Weighted Anderson clusters for the spin-(5/2, ½) Heisenberg cross-coupled ladder

Each cell n ∈ ℤ has spins aₙ and bₙ of lengths 5/2 and ½ (ħ = 1), and

H = Σₙ [aₙ·aₙ₊₁ + bₙ·bₙ₊₁ + 0.5 aₙ·bₙ + aₙ·bₙ₊₁ + bₙ·aₙ₊₁].

Bound the ground-state energy per cell, e, by sharing each coupling among its copies in a finite cluster, equally and then optimally.

Gaps come from the printed, rounded bounds.

If the translates of K add up to H, then e is at least K's lowest level. All bounds are verified and rounded outwards. On the consecutive sites b₁, a₂, b₂, a₃, b₃, a₄ (written b₁…a₄), equal shares give

K = (1/2) (a₂·a₃ + a₃·a₄ + b₁·b₂ + b₂·b₃) + (1/4) (a₂·b₂ + a₃·b₃) + a₂·b₃ + (1/3) (b₁·a₂ + b₂·a₃ + b₃·a₄).

The lowest sectors of K begin at −7.868 for total spin 0 (8 multiplets), −9.507 for 1 (24), −10.1355 for 2 (37) and −9.120 for 3 (41). So e ≥ −10.136.

The lowest multiplet has ⟨a₂·a₃⟩ = −7.28 and ⟨a₃·a₄⟩ = −7.53; ⟨b₁·b₂⟩ = −0.40 and ⟨b₂·b₃⟩ = −0.26; ⟨a₂·b₂⟩ = 1.211 and ⟨a₃·b₃⟩ = 1.206; ⟨b₁·a₂⟩ = −1.50, ⟨b₂·a₃⟩ = −1.31 and ⟨b₃·a₄⟩ = −1.24. To first order, moving part of a positive coupling to a copy with a higher mean raises the level, though the joint optimum need not follow this for every copy. Optimizing and rounding gives

K = 0.5 a₂·a₃ + 0.5 a₃·a₄ + b₂·b₃ + 0.5 a₃·b₃ + a₂·b₃ + 0.25 b₂·a₃ + 0.75 b₃·a₄.

The lowest sectors of K begin at −8.950 for total spin 1, −10.0413 for 2, −10.0413 for 3 and −8.393 for 4. So e ≥ −10.042. These shares leave b₁ out altogether.

Matrix-product states of bond dimension χ give e ≤ −9.101 (χ = 2), −9.366 (χ = 4), −9.473 (χ = 8), −9.490 (χ = 16), −9.496 (χ = 32) and −9.497 (χ = 48). For 6 of the 9 clusters tried, picked by their results, the table has the lower bound with equal shares, that level's total spin, and the bound with optimized shares. A gap is the distance to −9.497 as a fraction of |e| ≈ 9.497.

cluster | spins | states | equal shares | total spin | gap | optimized | gap | time
a₁…b₂ | 4 | 144 | −11.375 | 0 | 20% | −11.375 | 20% | 0.02 s
a₁…a₃ | 5 | 864 | −10.049 | 5/2 | 5.8% | −10.037 | 5.7% | 0.09 s
a₁…b₃ | 6 | 1728 | −9.87501 | 3 | 4.0% | −9.87501 | 4.0% | 0.03 s
b₁…b₄ | 7 | 3456 | −9.926 | 5/2 | 4.5% | −9.87501 | 4.0% | 0.3 s
a₁…b₄ | 8 | 20736 | −9.977 | 0 | 5.1% | −9.87501 | 4.0% | 3 s
b₁…a₅ | 8 | 20736 | −10.069 | 0 | 6.0% | −9.87501 | 4.0% | 5 s

So −9.87501 ≤ e ≤ −9.497. The lower bound comes from the row a₁…b₃, by a separate certificate that is not printed. On b₁…b₄ optimizing gains 0.05099. With the rest kept equal, reweighting aₙ·aₙ₊₁, bₙ·bₙ₊₁, aₙ·bₙ₊₁ and bₙ·aₙ₊₁ alone recovers over 99.9% of the unrounded gain; aₙ·bₙ alone, 5% (separate gains need not add up).

The best trial state, averaged over n, has ⟨aₙ·aₙ₊₁⟩ = −7.030, ⟨bₙ·bₙ₊₁⟩ = −0.281, ⟨aₙ·bₙ⟩ = 1.250, ⟨aₙ·bₙ₊₁⟩ = −1.406 and ⟨bₙ·aₙ₊₁⟩ = −1.406 (uncertified).

With coupling J on aₙ·aₙ₊₁, bₙ·bₙ₊₁, aₙ·bₙ₊₁ and bₙ·aₙ₊₁, the cluster b₁…a₄ has these rounded best shares. The upper bounds use χ ≤ 16.

J | equal-share bound | shares of aₙ·aₙ₊₁ | bₙ·bₙ₊₁ | aₙ·bₙ | bₙ·aₙ₊₁ | e ≥ | e ≤
0.25 | −2.490 | 0.15, 0.1 | 0, 0.25 | 0.15, 0.35 | 0, 0.15, 0.1 | −2.149 | −2.063
0.5 | −4.819 | 0.25, 0.25 | 0, 0.5 | 0.25, 0.25 | 0, 0.25, 0.25 | −4.715 | −4.432
1.5 | −15.507 | 0.75, 0.75 | 0, 1.5 | −0.5, 1 | 0, 0.5, 1 | −15.372 | −14.548
2 | −20.878 | 1, 1 | 0.25, 1.75 | −1, 1.5 | 0, 0.5, 1.5 | −20.703 | −19.606